Delsarte–Yudin bounds for 96 particles on the sphere S⁵ with the Yukawa repulsion exp(−1.5r)/r

N = 96 classical particles lie on the unit sphere in ℝ⁶, and r is the chord between two. The energy E sums exp(−1.5r)/r over all 4560 pairs, and E₀ is its minimum.

Bounds are rounded outwards (lower ones down, upper ones up). Gaps come from the printed bounds, and shares of the gap are rounded so that they add up.

Write exp(−1.5r)/r as f(t), with t = x·y = 1 − r²/2. The zonal polynomials of S⁵ are P₁ = t, P₂ = (6t² − 1)/5, P₃ = (8t³ − 3t)/5, P₄ = (80t⁴ − 48t² + 3)/35, P₅ = (24t⁵ − 20t³ + 3t)/7, P₆ = (112t⁶ − 120t⁴ + 30t² − 1)/21, P₇ = (128t⁷ − 168t⁵ + 60t³ − 5t)/15, … By the addition theorem, each structure factor S_k = 1 + (1/48) Σ_pairs P_k(t) is a sum of squares. For h = Σ c_k P_k,
E = 4608 c₀ − 48 h(1) + Σ_pairs (f − h) + 48 Σ_(k≥1) c_k S_k,
so E₀ ≥ 4608 c₀ − 48 h(1) if h ≤ f and c₁, c₂, … ≥ 0.

Where should h touch f? The uniform moments are ⟨t^j⟩ = 0, 1/6, 0, 1/16, 0, 1/32, 0, … If S₁ to S_m vanished, a particle's 95 partners would have Σ t^j = 96⟨t^j⟩ − 1 = −1, 15, −1, 5, −1, 2, −1, … up to j = m. Rule m, the Gauss or Radau quadrature for these sums, puts w partners at each root t of a polynomial. As f's derivatives are nonnegative, its Hermite interpolant there is an h ≤ f. Each has c_k ≥ 0, and proves E₀ ≥ 48 Σ w f. The last column is the rule's own 1 + Σ w P_(m+1)(t), which no real configuration can make negative. All entries are calculated from the unrounded t and w.
m | polynomial | t (w) | f(t) | lower bound | S_(m+1)
1 | 95t + 1 | −0.011 (95) | 0.08339 | 380 | −18
2 | (t + 1)(47t − 7) | −1 (13.19), 0.149 (81.81) | 0.02489, 0.1083 | 441.0 | −19
3 | 89t² + 5t − 14 | −0.426 (45.4), 0.370 (49.6) | 0.04704, 0.1652 | 495.9 | −5.9
4 | (t + 1)(56t² − 9t − 7) | −1 (3.17), −0.282 (53.09), 0.443 (38.73) | 0.02489, 0.05653, 0.1945 | 509.4 | −5.5
5 | 184t³ + 40t² − 59t − 5 | −0.648 (17.44), −0.082 (49.54), 0.512 (28.02) | 0.03618, 0.07484, 0.2301 | 517.74 | −1.1
6 | (t + 1)(90t³ + 8t² − 27t − 1) | −1 (0.68), −0.576 (21.33), −0.037 (46.85), 0.524 (26.13) | 0.02489, 0.03927, 0.08009, 0.2372 | 518.67 | 1.3
At m = 7, 190t⁴ + 350t³ − 9t² − 105t − 6 has a root outside (−1, 1). Rule 6 has S₈ = 4.7, S₉ = −0.70, S₁₀ = −0.29, S₁₁ = 0.80, S₁₂ = 2.1.

For an explicit h of degree 6, round the nodes to −1, −0.6, −0.6, 0, 0, 0.5, 0.5 (doubled where h is tangent). Calculated unrounded and shown to 5 decimals, f's divided differences are
order 0: 0.02489, 0.0382, 0.0382, 0.08476, 0.08476, 0.22313, 0.22313
order 1: 0.03327, 0.04397, 0.0776, 0.13229, 0.27673, 0.55783
order 2: 0.02675, 0.05605, 0.09114, 0.28889, 0.56218
order 3: 0.0293, 0.05849, 0.17978, 0.54658
order 4: 0.02919, 0.11026, 0.33346
order 5: 0.05405, 0.2029
order 6: 0.09924
h = 0.02489 + 0.03327(t + 1) + 0.02675(t + 1)(t + 0.6) + 0.0293(t + 1)(t + 0.6)² + 0.02919(t + 1)(t + 0.6)²t + 0.05405(t + 1)(t + 0.6)²t² + 0.09924(t + 1)(t + 0.6)²t²(t − 0.5)
= 0.08476 + 0.13229t + 0.13834t² + 0.13615t³ + 0.19374t⁴ + 0.22275t⁵ + 0.09924t⁶
= 0.12303 + 0.22511 P₁ + 0.24316 P₂ + 0.20111 P₃ + 0.13128 P₄ + 0.06497 P₅ + 0.01861 P₆.
Here f − h = (t + 1)(t + 0.6)²t²(t − 0.5)² f⁽⁷⁾(ξ)/5040 ≥ 0, h(1) = 1.00727 and E₀ ≥ 518.5.

Rule 6 violates S₉ ≥ 0. Linear programs go further, with h ≤ f proved in interval arithmetic.
degree | k > 6 held at S_k ≈ 0 | nearest shells t (w) with w ≥ 0.01, uncertified | lower bound | next S_k ≤ −0.002 (k ≤ 22) | seconds
9 | 9 | −0.563 (21.49), −0.033 (46.41), 0.525 (26.01) | 518.714 | S₁₀ = −0.97 | 0.04
10 | 9, 10 | −0.408 (12.96), −0.014 (43.37), 0.527 (25.63) | 518.808 | S₁₇ = −0.087 | 0.04
17 | 9, 10, 17 | −0.4 (12.71), −0.014 (43.22), 0.527 (25.62) | 518.810 | – | 0.07

The best of 1000 numerical descents has, numerically, 18 kinds of site, with t from −1 to 0.595. Its verified energy gives 518.810 ≤ E₀ ≤ 519.702. Random positions average 589.10, so the correlation energy (the amount that the upper bound saves) is 69.40. Relative to the correlation energy, the gap is 201% at degree 1, 113% at 2, 34% at 3, 15% at 4, 2.8% at 5, 1.5% at 6, 1.4% at 9, 1.3% at 10 and 1.3% at 17.

Of the remaining gap of 0.892, Σ (f − h) supplies 43.4% (all shares are uncertified, and from unrounded values). Here the trial's pairs are assigned to the relaxed optimum's nearest shell in t:
r | partners, relaxed | partners, trial | share of gap
0.973 | 25.6 | 27.21 | 40.0%
1.424 | 43.2 | 45.06 | 2.9%
1.674 | 12.7 | 7.69 | under 0.1%
1.813 | 13.0 | 14.6 | 0.5%
1.999 | 0.49 | 0.44 | under 0.1%
The S_k supply 56.6%, with 5.9% from those that the next table leaves out. Forbidding P_k at degree 17 adds the last column to the relative gap. A 0 means zero within the solvers' tolerance.
k | c_k | relaxed S_k | trial S_k | share of gap | loss
1 | 0.226 | 0 | 4.6×10⁻⁷ | under 0.1% | 464%
2 | 0.245 | 0 | 0.00016 | 0.2% | 175%
4 | 0.134 | 0 | 0.013 | 9.7% | 30%
5 | 0.0653 | 0 | 0.058 | 20.5% | 11%
6 | 0.0183 | 0 | 0.19 | 18.4% | 0.82%
7 | 0 | 1.7 | 1.6 | 0% | 0
8 | 0 | 3.8 | 3.4 | 0% | 0
9 | 0.00296 | 0 | 0.12 | 1.9% | 0.098%

No slack term can exceed the gap, so a ground state has every r ≥ 0.34 (by interval bounds on the last f − h; the trial's least is 0.900) and S₁ ≤ 0.892/(48c₁) ≤ 0.083, or |Σx| ≤ 2.9.